Envelope bounds from Coulomb and oscillator tangents

(a) A particle in three dimensions has H = −∇² + V with V = r²/2 + 8√(r² + 4) (ħ²/2m = 1). E(n, ℓ) is the level with n radial nodes and angular momentum ℓ. Enclose E(0, 0), E(1, 5) and E(2, 1).
(b) As in (a), with V = 4r² + 8√(r² + 4).
(c) As in (a), with V = 8r² + 8√(r² + 4).

Bounds are rounded outwards (lower ones down, upper ones up). Percentage gaps come from the rounded numbers as printed.

(a) Here V′ = r + 8r/√(r² + 4), and
  (r²V′)′ = 16r²(r² + 6)/(r² + 4)^(3/2) + 3r² ≥ 0
  (V′/r)′ = −8r/(r² + 4)^(3/2) ≤ 0
So V is convex in −1/r and concave in r². It lies above each tangent A − Z/r, with levels A − Z²/(2n + 2ℓ + 2)², and below each tangent B + ω²r², with levels B + ω(4n + 2ℓ + 3).

E(0, 0). The best Coulomb contact solves r³V′ = 2, near r = 0.807. At r = 3/4, Z = r²V′ = 27/64 + 27√73/146 and A = V + rV′ = 27/32 + 164√73/73, so E ≥ 27/32 + 164√73/73 − (27/128 + 27√73/292)² > 19.03. For the oscillator r³V′ = 9/2 near 0.996. At r = 1, ω² = V′/(2r) = 1/2 + 4√5/5 and B = V − rV′/2 = 36√5/5, so E ≤ 36√5/5 + 3√(1/2 + 4√5/5) < 20.64.

E(1, 5). The best Coulomb contact solves r³V′ = 98, near r = 2.28. At r = 7/3, Z = r²V′ = 343/27 + 2744√85/765 and A = V + rV′ = 49/6 + 1072√85/255, so E ≥ 49/6 + 1072√85/255 − (49/54 + 196√85/765)² > 36.23. For the oscillator r³V′ = 289/2 near 2.54. At r = 5/2, ω² = V′/(2r) = 1/2 + 8√41/41 and B = V − rV′/2 = 114√41/41, so E ≤ 114√41/41 + 17√(1/2 + 8√41/41) < 40.29.

E(2, 1). The best Coulomb contact solves r³V′ = 32, near r = 1.67. At r = 5/3, Z = r²V′ = 125/27 + 1000√61/549 and A = V + rV′ = 25/6 + 688√61/183, so E ≥ 25/6 + 688√61/183 − (125/216 + 125√61/549)² > 27.97. For the oscillator r³V′ = 169/2 near 2.19. At r = 2, ω² = V′/(2r) = 1/2 + √2 and B = V − rV′/2 = 12√2, so E ≤ 12√2 + 13√(1/2 + √2) < 34.96.

The bounds, and their gap as a share of the state's kinetic energy, are
level | lower | upper | numerical (uncertified) | kinetic energy (uncertified) | gap
E(0, 0) | 19.03 | 20.64 | 20.584 | 2.22 | 73%
E(1, 5) | 36.23 | 40.29 | 39.901 | 11.0 | 37%
E(2, 1) | 27.97 | 34.96 | 34.479 | 8.53 | 82%

(b) Here V′ = 8r + 8r/√(r² + 4), and
  (r²V′)′ = 16r²(r² + 6)/(r² + 4)^(3/2) + 24r² ≥ 0
  (V′/r)′ = −8r/(r² + 4)^(3/2) ≤ 0
So V is convex in −1/r and concave in r².

E(0, 0). The best Coulomb contact solves r³V′ = 2, near r = 0.642. At r = 2/3, Z = r²V′ = 64/27 + 16√10/45 and A = V + rV′ = 16/3 + 88√10/15, so E ≥ 16/3 + 88√10/15 − (32/27 + 8√10/45)² > 20.8. For the oscillator r³V′ = 9/2 near 0.787. At r = 3/4, ω² = V′/(2r) = 4 + 16√73/73 and B = V − rV′/2 = 137√73/73, so E ≤ 137√73/73 + 3√(4 + 16√73/73) < 23.4.

E(1, 5). The best Coulomb contact solves r³V′ = 98, near r = 1.73. At r = 5/3, Z = r²V′ = 1000/27 + 1000√61/549 and A = V + rV′ = 100/3 + 688√61/183, so E ≥ 100/3 + 688√61/183 − (500/189 + 500√61/3843)² > 49.2. For the oscillator r³V′ = 289/2 near 1.91. At r = 2, ω² = V′/(2r) = 4 + √2 and B = V − rV′/2 = 12√2, so E ≤ 12√2 + 17√(4 + √2) < 56.6.

E(2, 1). The best Coulomb contact solves r³V′ = 32, near r = 1.30. At r = 4/3, Z = r²V′ = 512/27 + 256√13/117 and A = V + rV′ = 64/3 + 272√13/39, so E ≥ 64/3 + 272√13/39 − (64/27 + 32√13/117)² > 35.2. For the oscillator r³V′ = 169/2 near 1.66. At r = 5/3, ω² = V′/(2r) = 4 + 12√61/61 and B = V − rV′/2 = 388√61/183, so E ≤ 388√61/183 + 13√(4 + 12√61/61) < 47.2.

The bounds, and their gap as a share of the state's kinetic energy, are
level | lower | upper | numerical (uncertified) | kinetic energy (uncertified) | gap
E(0, 0) | 20.8 | 23.4 | 23.28 | 3.61 | 72%
E(1, 5) | 49.2 | 56.6 | 56.33 | 19.7 | 38%
E(2, 1) | 35.2 | 47.2 | 46.93 | 15.1 | 79%

(c) Here V′ = 16r + 8r/√(r² + 4), and
  (r²V′)′ = 16r²(r² + 6)/(r² + 4)^(3/2) + 48r² ≥ 0
  (V′/r)′ = −8r/(r² + 4)^(3/2) ≤ 0
So V is convex in −1/r and concave in r².

E(0, 0). The best Coulomb contact solves r³V′ = 2, near r = 0.563. At r = 3/5, Z = r²V′ = 432/125 + 216√109/2725 and A = V + rV′ = 216/25 + 944√109/545, so E ≥ 216/25 + 944√109/545 − (216/125 + 108√109/2725)² > 22.1. For the oscillator r³V′ = 9/2 near 0.691. At r = 2/3, ω² = V′/(2r) = 8 + 3√10/5 and B = V − rV′/2 = 76√10/15, so E ≤ 76√10/15 + 3√(8 + 3√10/5) < 25.5.

E(1, 5). The best Coulomb contact solves r³V′ = 98, near r = 1.50. At r = 3/2, Z = r²V′ = 324/5 and A = V + rV′ = 406/5, so E ≥ 406/5 − (162/35)² = 73226/1225 > 59.7. For the oscillator r³V′ = 289/2 near 1.66. At r = 5/3, ω² = V′/(2r) = 8 + 12√61/61 and B = V − rV′/2 = 388√61/183, so E ≤ 388√61/183 + 17√(8 + 12√61/61) < 69.1.

E(2, 1). The best Coulomb contact solves r³V′ = 32, near r = 1.13. At r = 6/5, Z = r²V′ = 3456/125 + 432√34/425 and A = V + rV′ = 864/25 + 344√34/85, so E ≥ 864/25 + 344√34/85 − (432/125 + 54√34/425)² > 40.5. For the oscillator r³V′ = 169/2 near 1.45. At r = 3/2, ω² = V′/(2r) = 48/5 and B = V − rV′/2 = 82/5, so E ≤ 82/5 + 13√(48/5) = 82/5 + 52√15/5 < 56.7.

The bounds, and their gap as a share of the state's kinetic energy, are
level | lower | upper | numerical (uncertified) | kinetic energy (uncertified) | gap
E(0, 0) | 22.1 | 25.5 | 25.44 | 4.70 | 72%
E(1, 5) | 59.7 | 69.1 | 68.93 | 26.2 | 36%
E(2, 1) | 40.5 | 56.7 | 56.53 | 20.0 | 81%